²⁰F in the d5/2–s1/2 shell model with pairing and quadrupole forces, spin 0

²⁰F is modelled as one proton and three neutrons outside an inert ¹⁶O core, in the finite basis of the orbits 0d5/2 and 1s1/2 at ε = 0 and 0.9 MeV. They interact only through isovector pairing of time-reversed states, with G = 0.8 MeV (so that a J = 0 pair in one orbit gains (j + ½)G), and the force −0.4 MeV·(r₁r₂/b²)² P₂(cos θ₁₂) between distinct nucleons, for oscillator orbitals of length b. Bound E, the lowest of the 4 levels with spin I = 0.

Bounds are rounded outwards (lower ones down, upper ones up). Gaps come from the printed numbers, and each set of other percentages is rounded to sum to 100%.

Diagonal elements of the interaction V, in MeV:
d5/2–d5/2, J = 0…5: −3.52, −0.74, −0.11, 0.46, 0.56, −0.40
d5/2–s1/2, J = 2, 3: 0.16, −0.80 (T = 0) and −0.16, 0.80 (T = 1)
s1/2–s1/2, J = 0, 1: −0.80, 0
Between J = 0 pairs in d5/2, s1/2, V ≈ [−3.52, −2.77; −2.77, −0.80].

Average over all determinants of protons (d5/2)¹, neutrons (d5/2)³. Pair counts times means of the unrounded V, isospin 0 then 1, are 1.75·(−0.160) + 4.25·0.064 for d5/2–d5/2. With Σε = 0, this centroid, taken without regard to spin, is −0.01.

H is the sum over 6 pairs of V + (ε₁ + ε₂)/3, whose lowest eigenvalues, with their (J, T), are at least −5.091 (0, 1), −1.289 (3, 0), −1.227 (1, 0) and −0.800 (2, 1). So E ≥ 6·(−5.091) ≥ −30.55. By Yang's bound one pair state holds at most 4·14/(2·16) = 7/4 pairs, so filling the multiplets gives E ≥ (21/4)·(−5.091) + (3/4)·(−1.289) ≥ −27.70.

Minimizing ⟨H⟩ over two-body density matrices that obey necessary conditions gives a lower bound. Coupled to good angular momentum, the matrix has 16 entries, with ⟨I²⟩ = 0 and ⟨T²⟩ ≥ 2. D, Q and G require ⟨O†O⟩ ≥ 0 for O = aa, a†a† and a†a, and T1 and T2 require ⟨O†O + OO†⟩ ≥ 0 for a†a†a† and a†a†a, in blocks labelled by the rank and isospin of O. Where a row's optimum clearly violates a block not yet imposed, one is named. The last row gives up isospin averaging, to fix exactly Z = 1 valence proton.
conditions | blocks, largest size | E ≥ | gap | violated eigenvalue | time
D | 8, 2 | −21.69 | 299% | G(1, 0): −0.53 | 10 ms
DQ | 16, 2 | −21.69 | 299% | G(1, 0): −0.53 | 20 ms
DG | 20, 3 | −11.70 | 115% | T2(3/2, 1/2): −0.039 | 30 ms
DQG | 28, 3 | −11.70 | 115% | T2(3/2, 1/2): −0.039 | 30 ms
+T1 | 40, 6 | −11.70 | 115% | T2(3/2, 1/2): −0.039 | 50 ms
+T2 | 55, 18 | −10.66 | 96% | – | 0.1 s
+sharp Z | 62, 36 | −7.35 | 35% | – | 0.3 s
From above, diagonalization (64 states, 10 ms) gives −5.45. So −7.35 ≤ E ≤ −5.45 MeV, with the lower bound from the +sharp Z row, whose own certificate isn't printed. Gaps to that upper bound are shares of 5.44 MeV, the trial state's gain below the centroid.

In the trial state, the DQG certificate's squares make up its gap of 6.25 MeV (T² 90%, D 8%, G 2%). Of its 12 G blocks, these matter most. Listed, from unrounded values, are the lowest eigenvalue at the DQ optimum, the MeV lost if the block is dropped, its squares' value in the trial state, and the main transitions in its leading square (where that is well determined).
block | eigenvalue | loss | value | transitions
(3, 0) | −0.34 | 1.3 | 0.07 | 45% s1/2→d5/2, 36% d5/2→s1/2, 19% d5/2→d5/2
(1, 0) | −0.53 | 1.0 | 0 | –
(5, 0) | −0.20 | 0.53 | 0 | 100% d5/2→d5/2
(2, 0) | −0.34 | 0.14 | 0.01 | 54% s1/2→d5/2, 46% d5/2→s1/2

The orbits' occupations (uncertified), and the number of pairs in the fullest J = 0 isotriplet:
optimum | d5/2 | s1/2 | pairs
DQ | 2.95 | 1.05 | 4.23
DQG | 3.15 | 0.85 | 2.00
+T1 | 3.15 | 0.85 | 2.00
+T2 | 3.13 | 0.87 | 1.82
diagonalization | 3.34 | 0.66 | 1.48

The lowest level of each of these spins, with the same H, has these two lower bounds and upper bound:
I | DQG | +T2, proton number fixed exactly | E ≤
0 | −11.70 | −7.35 | −5.45
1 | −11.55 | −8.04 | −3.99
2 | −11.15 | −8.07 | −5.26
3 | −10.46 | −7.46 | −4.21
4 | −9.50 | −6.29 | −4.72
5 | −7.95 | −4.65 | −3.28
6 | −5.72 | −2.37 | 0.52
These figures can't order I = 1, 2, 3 or 4 against I = 0. Above the I = 0 level, I = 5 lies at 0.80 to 4.07 and I = 6 lies at 3.08 to 7.87 MeV.